Sum-rule bounds on the π polarizability of aniline

Aniline, C₆H₇N, is the planar ring C(NH₂)–CH–CH–CH–CH–CH, numbered 1 to 6 in that order, with N7 on C1. The ring atoms lie on a circle in the yz plane, with z pointing from its centre to C1 and numbers increasing from +z towards +y, and outside bonds are radial (120° angles within substituents). Its bonds, and their symmetric copies, are C1–C2 = 1.41, C2–C3 = 1.39, C3–C4 = 1.40, C1–N7 = 1.38, N–H = 1.01 and C–H = 1.09 Å. Ĥ is the Coulomb Hamiltonian of 8 π electrons (42 more are frozen) in 7 orbitals: π₁² π₂² π₃² π₄² of Hartree–Fock (RHF) in cc-pVDZ, and the 3 virtual π combinations closest to the STO-3G space. Its rounded integrals define a finite-basis problem, not the continuum one. Energies are in Eh, with totals counted from E(RHF) = −285.754 Eh. The Fock levels are π₁ −0.527 (30% on N7), π₂ −0.437 (40% on N7), π₃ −0.332 (27% each on C2 and C6), π₄ −0.277 (29% on C4), π₅ 0.250 (27% each on C3 and C5), π₆ 0.265 (36% on C1) and π₇ 0.479 (19% on C1). Percentages are uncertified weights of orbitals on atoms and, below, of vectors in excitations i → a of the RHF determinant (only the largest are listed).

ψ is the lowest of 260 ¹A₁ states (in C₂v). An excited state n, at ω above it, has strength s = |⟨n|Z|ψ⟩|², where Z sums the electrons' coordinates. Bound α_zz = 2Σs/ω, and likewise α_yy, in atomic units, from the sums m_k = Σsωᵏ, which are expectation values in ψ, and a sharp floor under ω. Bounds are rounded outwards. Widths are taken from the printed bounds; other table entries, intermediate steps and diagnostics use unrounded values.

Z takes ψ into 259 excited ¹A₁ states, as 54% π₄ → π₆ and 35% π₃ → π₅. The lowest (73% π₄ → π₆) has ω ≥ Δ = 0.345. Both ψ and Δ come from an untimed diagonalization, and are then verified. The sums are m₀ = 5.86297, m₁ = 2.37135, m₂ = 0.991440 and m₃ = 0.439581. Putting every ω at Δ gives Unsöld's α_zz ≤ 2m₀/Δ = 11.726/0.345 ≈ 34.0. The mean is a₁ = m₁/m₀ = 0.40446, so by convexity α_zz ≥ 11.726/0.40446 ≈ 28.99. With the variance b₁² = m₂/m₀ − a₁² ≈ 0.00551, the worst case is a 2×2 matrix with elements a₁, b₁ and a* that has one level at Δ. That needs a* = 0.345 + 0.00551/(0.40446 − 0.345) ≈ 0.4377, so α_zz ≤ 11.726/(0.40446 − 0.00551/0.4377) ≈ 29.93. From m₃ the true element is a₂ ≈ 0.7892, and 11.726/(0.40446 − 0.00551/0.7892) ≈ 29.50 is a lower bound again. In general the sums through m_2k fix k Lanczos steps, and α_zz = 2m₀/(a₁ − b₁²/(a₂ − b₂²/…)). As the derivatives of 1/ω alternate in sign, this is too low when cut off after a_k (Gauss), and too high when closed by the a* that puts a pole at Δ (Radau):
k | a_k | b_k | a* | α_zz ≥ | ≤ | width/middle
1 | 0.4045 | 0.07425 | 0.4377 | 28.99 | 29.93 | 3.2%
2 | 0.7892 | 0.3053 | 0.6102 | 29.50 | 29.63 | 0.44%
3 | 0.9599 | 0.4412 | 0.9018 | 29.573 | 29.600 | 0.091%
4 | 1.151 | 0.3879 | 0.9486 | 29.5922 | 29.5961 | 0.013%

The 4 steps take 0.6 ms. At k = 2, Gauss puts the rounded strengths 5.666 at 0.391 and 0.197 at 0.803, and Radau 2.353 at 0.345, 3.456 at 0.435 and 0.054 at 1.024. The uncertified spectrum's main lines are 1.64 at 0.345 (73% π₄ → π₆), 0.324 at 0.379 (24% π₄ → π₇) and 3.50 at 0.413 (79% π₃ → π₅). Radau's pole at Δ gives 46% of its bound, and the real level 32% of α_zz. The upper side has 24% of the unrounded slack. The oscillator strengths sum to 2m₁ = 4.74, against 8 active electrons.

Y takes ψ into 230 excited ¹B₂ states, as 43% π₄ → π₅, 40% π₃ → π₆ and 7.4% π₂ → π₅. The lowest (49% π₄ → π₅) has ω ≥ Δ = 0.241. Here m₀ = 4.382, so α_yy ≤ 8.765/0.241 ≈ 36.4, and then:
k | a_k | b_k | a* | α_yy ≥ | ≤ | width/middle
1 | 0.4331 | 0.08037 | 0.2746 | 20.2 | 21.4 | 5.8%
2 | 0.7643 | 0.3227 | 0.4537 | 20.63 | 20.82 | 0.92%
3 | 0.7524 | 0.4029 | 0.7844 | 20.730 | 20.778 | 0.23%

By each table's last row, the difference α_zz − α_yy lies in [8.8142, 8.8661], and its sign is settled at k = 1. At a frequency ν < 0.345, 2/ω becomes 1/(ω − ν) + 1/(ω + ν). At k = 4, the ν² coefficient of α_zz lies in [196.01, 196.50], and α_zz(ν) in:
ν | k = 1 | k = 2 | k = 4
0.1 | [30.8, 32.3] | [31.54, 31.77] | [31.697, 31.708]
0.21 | [39.6, 44.2] | [41.3, 42.5] | [42.04, 42.17]
0.31 | [70.2, 122.6] | [78.9, 103.2] | [88.6, 96.8]